Levels of a potential that changes its power, bounded by its classical partition function

In the continuum in three dimensions, H = −∇² + V(r) (ħ = 1, mass ½), with V(r) = 30r√(1 + r²). Bound the lowest level E for ℓ = 0, 1, 2, 3, 4, 9 and 10, from integrals of the Boltzmann factor e^(−tV). Errors, in brackets, are relative to the kinetic energy.

Bounds are rounded outwards (lower ones down, upper ones up). Errors come from the printed numbers, unless stated otherwise.

Dividing out r^ℓ makes each of these levels a ground state in D = 3 + 2ℓ dimensions. There the classical partition function is Z = cJ/t^(D/2), with J = ∫r^(D−1) e^(−tV) dr and c = 2^(1−D)/Γ(D/2). Golden–Thompson gives e^(−tE) ≤ Z for every t (Symanzik's bound). One can instead bound the kinetic energy by the density's entropy (log-Sobolev), and then use Gibbs' variational principle. That raises the bound to E ≥ (D ln(e/2) − ln Z)/t, which is exact for an oscillator. For comparison, Hardy's inequality gives E ≥ min[V + 0.25(D − 2)²/r²]. From above, ψ = e^(−tV/2) has the energy ⟨V⟩ + 0.25t²⟨V′²⟩, where V′ = 30(1 + 2r²)/√(1 + r²). Integrals are enclosed in interval arithmetic, and errors are measured from the middle of a validated node count's interval.

For ℓ = 0, D = 3, c = 1/(2√π) and 24.8587 < E < 24.8588, with a kinetic energy near 9.48.
- Hardy's inequality gives the minimum of V + 0.25/r², at r ≈ 0.25, so E ≥ 11.73 (138%).
- Symanzik, at t = 0.2: J ≈ 0.006238 and ln Z ≈ −3.928, so E ≥ 19.64 (55%).
- Log-Sobolev, at t = 0.16: J ≈ 0.01081699, so tE is at least about 0.920558 + 3.043277, and E ≥ 24.773 (0.90%). Numerically, Gibbs' step causes 81% of the unrounded error.
- The trial state, at t = 0.15: ⟨V⟩ ≈ 15.947 and ⟨V′²⟩ ≈ 1661.0, so E ≤ 25.30 (4.7%).

The log-Sobolev bound in the other sectors:
ℓ | c | t | J | ln Z | lower
1 | 1/(12√π) | 0.167 | 0.0021742 | −4.7140 | 37.414 (0.30%)
2 | 1/(120√π) | 0.172 | 0.000790525 | −6.34176 | 49.358 (0.13%)
3 | 1/(1680√π) | 0.175 | 0.00042970 | −7.9080 | 60.969 (0.059%)
4 | 1/(30240√π) | 0.177 | 0.000311980 | −9.43803 | 72.3921 (0.030%)
9 | 1/(670442572800√π) | 0.1805 | 0.00101363 | −16.72153 | 128.3403 (0.0029%)
10 | 1/(28158588057600√π) | 0.1808 | 0.00187735 | −18.14995 | 139.4223 (0.0020%)

The other two lower bounds, the trial state's upper bound, and the true level with its uncertified kinetic energy:
ℓ | Hardy | Symanzik | trial state | E between | ⟨T⟩
1 | 25.7 (79%) | 29.3 (55%) | 37.67 (1.4%) | 37.4588 and 37.4589 | 14.9
2 | 38.0 (56%) | 38.4 (54%) | 49.50 (0.57%) | 49.3836 and 49.3837 | 20.3
3 | 49.8 (44%) | 47.2 (54%) | 61.045 (0.24%) | 60.9842 and 60.9843 | 25.7
4 | 61.3 (36%) | 55.8 (53%) | 72.439 (0.12%) | 72.40149 and 72.40150 | 31.1
9 | 117.3 (19%) | 97.4 (53%) | 128.3478 (0.010%) | 128.34198 and 128.34199 | 58.2
10 | 128.4 (17%) | 105.6 (53%) | 139.4281 (0.0071%) | 139.42357 and 139.42358 | 63.6

Hardy beats Symanzik for ℓ = 3, 4, 9 and 10, but never beats log-Sobolev here.